Lowest level of a quantum-well structure with 200 meV barriers

In this cross-section the outer rectangles reach to infinity. The inner columns are 4, 6 and 6 nm wide, and the inner rows, from the top, 8 and 6 nm high.

  1   [2]   3    4    5
  6   [7]  [8]  [9] [10]
 11  [12]  13  [14]  15
 16   17   18  [19]  20

Brackets mark the well material, with V = 0 and effective mass m = 0.2. Elsewhere V = 200 meV and m = 0.22. Bound the lowest level E of −∇·c∇ + V in the plane, where c = (38.1/m) meV·nm², and its binding energy below the continuum of the quantum wells. Where is the coarse lower bound's slack?

Bounds, including those on the binding energy, are rounded outwards (lower ones down, upper ones up). Gaps and binding energies come from the printed bounds.

In meV and nm, c = 190.5 in the well and 173.2 outside. Motion along any one column or row costs at least that line's one-dimensional lowest level ε.

line | well widths | ε ≥
column 1, 6, 11, 16 | no well | 200
column 2, 7, 12, 17 | unbounded | 0
column 3, 8, 13, 18 | 8 nm | 18.5
column 4, 9, 14, 19 | unbounded | 0
column 5, 10, 15, 20 | 8 nm | 18.5
row 1, 2, 3, 4, 5 | 4 nm | 50.1
row 6, 7, 8, 9, 10 | unbounded | 0
row 11, 12, 13, 14, 15 | 4 nm and 6 nm | 28.7
row 16, 17, 18, 19, 20 | 6 nm | 28.7

The outermost lines put the continuum's edge between 18.5274 and 18.5275. With ε as the potential along the other axis, and the smaller c throughout, the adiabatic bound is E ≥ 10.1 by columns and 10.8 by rows. Hard walls around an 8 nm strip give E ≤ 190.5×π²/64 ≤ 29.4, too high to show binding.

Hersch's method gives each shared border its own number p, and adds p∫ψ² over that border to the energy on one side and −p∫ψ² on the other, which changes nothing in total. Each rectangle then separates into intervals with these Robin coefficients at their ends (c∂ψ/∂n + pψ = 0), and E is at least the lowest rectangle's level. The table gives each interval's two coefficients and its ground state, with rounded constants and coordinates measured within the rectangle, and adds up the exact levels, each rounded down.

rectangle | x ends: ground state | y ends: ground state | level ≥
1 | (open, −174): exp(1.00x) | (−32, open): exp(−0.185y) | 200 − 174.9 − 6.0 = 19.1
2 | (174, 46): sin(0.417x + 0.43) | (−56, open): exp(−0.294y) | 33.1 − 16.5 = 16.6
3 | (−46, −24): cosh(0.305(6−x) − 0.49) | (−170, open): exp(−0.982y) | 200 − 16.1 − 166.9 = 17.0
4 | (24, 10): cos(0.169x − 0.69) | (−180, open): exp(−1.04y) | 200 + 4.9 − 187.1 = 17.8
5 | (−10, open): exp(−0.0577x) | (−178, open): exp(−1.03y) | 200 − 0.6 − 183.0 = 16.4
6 | (open, −180): exp(1.04x) | (34, 32): cos(0.194y − 0.79) | 200 − 187.1 + 6.5 = 19.4
7 | (180, −26): sin(0.186x + 0.19) | (74, 56): sin(0.239y + 0.55) | 6.5 + 10.8 = 17.3
8 | (26, −16): sinh(0.0496x + 0.38) | (128, 170): sin(0.300(8−y) + 0.32) | −0.5 + 17.1 = 16.6
9 | (16, 16): cos(0.161x − 0.48) | (36, 180): sin(0.246(8−y) + 0.25) | 4.9 + 11.5 = 16.4
10 | (−16, open): exp(−0.0840x) | (144, 178): sin(0.305(8−y) + 0.32) | −1.4 + 17.7 = 16.3
11 | (open, −176): exp(1.02x) | (156, −34): sinh(0.160y + 0.18) | 200 − 178.9 − 4.5 = 16.6
12 | (176, 106): sin(0.485x + 0.48) | (194, −74): sinh(0.385y + 0.40) | 44.8 − 28.3 = 16.5
13 | (−106, −122): cosh(0.708x − 1.3) | (2, −128): cosh(0.739y + 0.016) | 200 − 87.0 − 94.7 = 18.3
14 | (122, 104): sin(0.347x + 0.50) | (48, −36): sinh(0.182y + 0.91) | 22.8 − 6.4 = 16.4
15 | (−104, open): exp(−0.601x) | (2, −144): cosh(0.832y + 0.014) | 200 − 62.5 − 119.8 = 17.7
16 | (open, −86): exp(0.497x) | (open, −156): exp(0.901y) | 200 − 42.8 − 140.6 = 16.6
17 | (86, 144): sin(0.468(4−x) + 0.51) | (open, −194): exp(1.12y) | 200 + 37.9 − 217.4 = 20.5
18 | (−144, −178): cosh(1.03x − 1.1) | (open, −2): exp(0.0115y) | 200 − 183.0 − 0.1 = 16.9
19 | (178, 178): sin(0.391x + 0.40) | (open, −48): exp(0.252y) | 29.1 − 12.1 = 17.0
20 | (−178, open): exp(−1.03x) | (open, −2): exp(0.0115y) | 200 − 183.0 − 0.1 = 16.9

Hence E ≥ 16.3, set by rectangle 10. Subdividing tightens this. Each row below uses the optimal p on its grid for the lower bound, and Rayleigh–Ritz with piecewise biquadratic functions for the upper one. Those end in exponential tails.

parts per inner side | per open side | numbers p | lower | upper | gap/binding | time
1 | 1 | 31 | 16.53 | 19.01 | 195% | 8 ms
2 | 2 | 142 | 16.95 | 17.42 | 37% | 30 ms
4 | 4 | 604 | 17.15 | 17.28 | 10% | 70 ms
8 | 8 | 2488 | 17.228 | 17.257 | 2.3% | 0.5 s
16 | 17 | 10676 | 17.2479 | 17.2551 | 0.57% | 5.5 s

It binds by 1.2723 to 1.2796 meV (the table divides by the first), where the adiabatic bound allows 7.8 and the certificate 2.3.

With undivided rectangles, the best p makes all 20 levels equal, and their Lagrange multipliers act as probabilities. On the best trial state the 20 inequalities have a total slack of 17.2551 − 16.53 ≈ 0.73. The shares, uncertified, are:

rectangle | multiplier | trial probability | slack
9 | 35.9% | 37.6% | 22.3%
10 | 32.2% | 33.4% | 10.9%
8 | 17.3% | 17.2% | 7.9%
14 | 9.5% | 6.9% | 10.1%
7 | 2.4% | 2.4% | 1.9%
15 | 0.5% | 0.6% | 29.2%
13 | 0.4% | 0.4% | 13.7%
19 | 0.6% | 0.4% | <0.1%
3 | 0.2% | 0.2% | 1.5%
12 | 0.1% | 0.2% | 1.2%
2 | 0.3% | 0.1% | 0.9%
the other nine together | 0.6% | 0.6% | 0.4%